A copper complex with 20 nuclei, in a field

An electron spin 1/2 has H = 200 Sᶻ + Σ A S·I (model values, MHz) with 1 × ⁶³Cu (I = 3/2, A = 10), 2 × ³⁵Cl (I = 3/2, A = 5), 4 × ¹H (I = 1/2, A = 4), 8 × ³⁵Cl (I = 3/2, A = 3), 4 × ¹H (I = 1/2, A = 1) and 1 × ³¹P (I = 1/2, A = −2). Bound the lowest energy E at M = Sᶻ + Σ Iᶻ = −17/2, 1/2 and 21/2.

Bounds are rounded outwards (lower ones down, upper ones up), and the pieces' minima and the coefficients in Hψ/ψ are rounded down. Gains and percentages come from the printed bounds.

A star of bonds has no sign problem, so by Perron–Frobenius each group's total spin K is maximal in the lowest state, K = (3/2, 3, 2, 12, 2, 1/2). Give each a piece A S·K + βSᶻ − μm, with m = Sᶻ + Kᶻ. These sum to H − μM if Σβ = 200 + 5μ, and then E ≥ μM + the sum of their minima. Their lower Breit–Rabi levels are −A/4 − μm − ½√(A²(K+½)² + 2Aβm + β²), or AK/2 ± β/2 − μm in the stretched states m = ±(K+½). With μ = 0, β = (75, 47, 33, 37, 8, 0) gives E ≥ −45.874 − 31.624 − 20.907 − 37.248 − 5.105 − 0.500 = −141.258 at every M.

Barta's bound is E ≥ min Hψ/ψ for any ψ > 0, with the off-diagonal elements made negative. View a group as 2K qubits with n up, and take ψ = Π zⁿ. To the diagonal energy, flip-flops add −Σ|A|z(2K − n)/2 with the electron up, and −Σ|A|n/(2z) with it down.

M = −17/2. The basis state Sᶻ = −1/2, Kᶻ = (3/2, 3, 2, −12, −2, −1/2) gives E ≤ −(200 + 10×3/2 + 5×3 + 4×2 − 3×12 − 1×2 + 2×1/2)/2 = −100.5. With μ = −2 the minima are:
  A = 10, β = 35.98, at m = 1: −2.5 + 2 − ½√(20² + 719.6 + 35.98²) ≥ −25.068
  A = 5, β = 34.42, at m = 3/2: −1.25 + 3 − ½√(17.5² + 516.3 + 34.42²) ≥ −20.652
  A = 4, β = 28.17, at m = −1/2: −1 − 1 − ½√(10² − 112.68 + 28.17²) ≥ −15.973
  A = 3, β = 93.43, at m = −19/2: −0.75 − 19 − ½√(37.5² − 5325.51 + 93.43²) ≥ −54.427
  A = 1, β = 0.67, at m = −5/2 (stretched): 1 − 0.335 − 5 ≥ −4.335
  A = −2, β = −2.67, at m = 0: 0.5 − ½√(2² + 2.67²) ≥ −1.169
So E ≥ −25.068 − 20.652 − 15.973 − 54.427 − 4.335 − 1.169 + 17 = −104.624. With z = (4.17, 4.17, 3.16, 1.32, 1, 1), Hψ/ψ is at least:
  electron up, Σn = 12: −138.4 + 25.85n₁ + 12.925n₂ + 8.32n₃ + 3.48n₄ + n₅, least at (0, 0, 0, 7, 4, 1): −110.04
  electron down, Σn = 13: −62.5 − 6.2n₁ − 3.1n₂ − 2.633n₃ − 2.637n₄ − n₅, least at (3, 6, 0, 4, 0, 0): −110.248
So E ≥ −110.248 by Barta. Diagonalizing 2508 states certifies [−101.886, −101.885], with ⟨Kᶻ⟩ ≈ (1.39, 2.13, 0.38, −9.43, −1.99, −0.50).

M = 1/2. The basis state Sᶻ = −1/2, Kᶻ = (3/2, 3, 2, −3, −2, −1/2) gives E ≤ −(200 + 10×3/2 + 5×3 + 4×2 − 3×3 − 1×2 + 2×1/2)/2 = −114. With μ = −1.54 the minima are:
  A = 10, β = 39.2, at m = 1: −2.5 + 1.54 − ½√(20² + 784 + 39.2²) ≥ −27.040
  A = 5, β = 22.1, at m = 5/2: −1.25 + 3.85 − ½√(17.5² + 552.5 + 22.1²) ≥ −15.752
  A = 4, β = 19.1, at m = 3/2: −1 + 2.31 − ½√(10² + 229.2 + 19.1²) ≥ −11.863
  A = 3, β = 112.6, at m = −7/2: −0.75 − 5.39 − ½√(37.5² − 2364.6 + 112.6²) ≥ −60.271
  A = 1, β = 1.4, at m = −3/2: −0.25 − 2.31 − ½√(2.5² − 4.2 + 1.4²) ≥ −3.562
  A = −2, β = −2.1, at m = −1 (stretched): −0.5 + 1.05 − 1.54 ≥ −0.990
So E ≥ −27.040 − 15.752 − 11.863 − 60.271 − 3.562 − 0.990 − 0.77 = −120.248. With z = (4.2, 4.2, 4.2, 4.5, 1, 1), Hψ/ψ is at least:
  electron up, Σn = 21: −262.1 + 26n₁ + 13n₂ + 10.4n₃ + 8.25n₄ + n₅, least at (0, 0, 0, 16, 4, 1): −126.1
  electron down, Σn = 22: −62.5 − 6.191n₁ − 3.096n₂ − 2.477n₃ − 1.834n₄ − n₅, least at (3, 6, 4, 9, 0, 0): −126.063
So E ≥ −126.1 by Barta. Diagonalizing 2800 states certifies [−116.8620, −116.8619], with ⟨Kᶻ⟩ ≈ (1.41, 2.53, 1.37, −1.85, −1.99, −0.50).

M = 21/2. The basis state Sᶻ = −1/2, Kᶻ = (3/2, 3, 2, 7, −2, −1/2) gives E ≤ −(200 + 10×3/2 + 5×3 + 4×2 + 3×7 − 1×2 + 2×1/2)/2 = −129. With μ = −1.18 the minima are:
  A = 10, β = 50, at m = 1: −2.5 + 1.18 − ½√(20² + 1000 + 50²) ≥ −32.545
  A = 5, β = 30.1, at m = 5/2: −1.25 + 2.95 − ½√(17.5² + 752.5 + 30.1²) ≥ −20.463
  A = 4, β = 21.8, at m = 3/2: −1 + 1.77 − ½√(10² + 261.6 + 21.8²) ≥ −13.695
  A = 3, β = 91.6, at m = 13/2: −0.75 + 7.67 − ½√(37.5² + 3572.4 + 91.6²) ≥ −50.893
  A = 1, β = 2.3, at m = −5/2 (stretched): 1 − 1.15 − 2.95 ≥ −3.100
  A = −2, β = −1.7, at m = −1 (stretched): −0.5 + 0.85 − 1.18 ≥ −0.830
So E ≥ −32.545 − 20.463 − 13.695 − 50.893 − 3.100 − 0.830 − 12.39 = −133.916. With z = (5.687, 7.685, 9.857, 13.48, 1, 1), Hψ/ψ is at least:
  electron up, Σn = 31: −705.216 + 33.435n₁ + 21.712n₂ + 21.714n₃ + 21.72n₄ + n₅, least at (0, 6, 4, 16, 4, 1): −136.568
  electron down, Σn = 32: −62.5 − 5.88n₁ − 2.826n₂ − 2.203n₃ − 1.612n₄ − n₅, least at (3, 6, 4, 19, 0, 0): −136.536
So E ≥ −136.568 by Barta. Diagonalizing 2047 states certifies [−130.8443, −130.8442], with ⟨Kᶻ⟩ ≈ (1.47, 2.85, 1.82, 7.34, −1.99, −0.50).

Each bound's distance from the upper end of E's enclosure, relative to that end's gain below the basis state. The last two bounds optimize a log ψ that is quadratic in the n's:
M | gain | pieces | Barta | quadratic, lower | quadratic, upper
−17/2 | 1.385 | 198% | 604% | −102.51 (45%) | −101.868 (1.2%)
1/2 | 2.8619 | 118% | 323% | −117.58 (25%) | −116.8542 (0.27%)
21/2 | 1.8442 | 167% | 310% | −131.36 (28%) | −130.8406 (0.20%)